Frustrating spins 1/2 and 1 on a doubly bridged pair of tetrahedra

Sites 1, 3…7 have spin s = 1/2; sites 2, 8 have spin s = 1. H = Σ J Sᵢ·Sⱼ over 14 bonds:
J = 1 on 1–2, 2–3, 2–4, 5–8, 6–8, 7–8
J = −1 on 3–6, 4–5
J = x on 1–3, 1–4, 3–4, 5–6, 5–7, 6–7
As x rises from 0, bound the first point x* at which the ground state's total spin changes.

Bounds are rounded outwards (lower ones down, upper ones up), and the intercepts and slopes of the states' lines are rounded up. Percentages come from the printed bounds.

Write H = A + xB. For x ≤ 0, Lieb–Mattis applies to the sublattices {1,3…7} and {2,8}, of spins 6×1/2 = 3 and 2×1 = 2, so S = 1. Let E be the lowest energy with S = 1, and F that of the other 5 sectors. Certified diagonalization (<0.1 s) gives, at x = 0:
S | multiplets | energy ≥ | slope ⟨B⟩ ≤
0 | 19 | −4.743 | 1.313
1 | 43 | −5.265 | 1.487
2 | 40 | −3.919 | 1.494
3 | 22 | −2.350 | 1.489
4 | 7 | −0.001 | 1.501
The one sector left out has energy ≥ 2.499.

Split B into solvable pieces, with S(…) summing spins:
  0.5 S(1,3,4)² ≥ 0.5×(1/2)×(3/2) = 0.375; likewise S(5,6,7)²
Subtract the squares' s(s+1) terms, 3×0.75 = 2.25. So B ≥ 2×0.375 − 2.25 = −1.5. By Weyl, F ≥ −4.743 − 1.5x while E's state at x = 0 gives E ≤ −5.264 + 1.487x, so x* ≥ 0.521/2.987 ≥ 0.174.

E and F are concave, so they lie above their chords and below their states' lines ⟨A⟩ + x⟨B⟩. The spin holds while one of E's lines is under F's chords, and has changed once one of F's lines is under E's chords. A coarse scan first finds the spin changed at x = 1, so start there.
x = 1: E ≥ −3.858 with line −4.381 + 0.525x, and F ≥ −4.001 (S = 0) with line −3.833 − 0.166x.
  −5.264 + 1.487x minus F's chord is −0.521 at 0 and 0.224 at 1, so x* ≥ 1×0.521/0.745 ≥ 0.69.
  −3.833 − 0.166x minus E's chord is 1.432 at 0 and −0.141 at 1, so x* ≤ 1×1.432/1.573 ≤ 0.92.
x = 0.8: E ≥ −4.093 with line −5.204 + 1.391x, and F ≥ −3.98 (S = 0) with line −3.931 − 0.06x.
  [0, 0.8] is safe: at worst, at 0.8, −4.091 < −3.980.
  −5.204 + 1.391x minus F's chord is −0.1112 at 0.8 and 0.188 at 1, so x* ≥ 0.8 + 0.2×0.1112/0.2992 ≥ 0.874.
  −3.931 − 0.06x minus E's chord is 0.114 at 0.8 and −0.133 at 1, so x* ≤ 0.8 + 0.2×0.114/0.247 ≤ 0.893.
x = 0.9: E ≥ −3.9589 with line −5.0925 + 1.2598x, and F ≥ −3.9874 (S = 0) with line −3.9018 − 0.095x.
  −5.0925 + 1.2598x minus F's chord is −0.10466 at 0.8 and 0.02872 at 0.9, so x* ≥ 0.8 + 0.1×0.10466/0.13338 ≥ 0.8784.
  −3.9018 − 0.095x minus E's chord is 0.1152 at 0.8 and −0.0284 at 0.9, so x* ≤ 0.8 + 0.1×0.1152/0.1436 ≤ 0.8803.

So 0.8784 ≤ x* ≤ 0.8803. The width is 0.22% of the lower end, and Weyl's bound reached 20% of that end. To first order in x, S = 0 would cross at (−4.743 + 5.265)/(1.487 − 1.313) ≈ 3.00. Classical spins start to cant near 0.667. Further diagonalization finds a ground state with S = 0 at x = 0.882, 1, 1.5 and 2; S = 1 at x = 3, 5 and 10.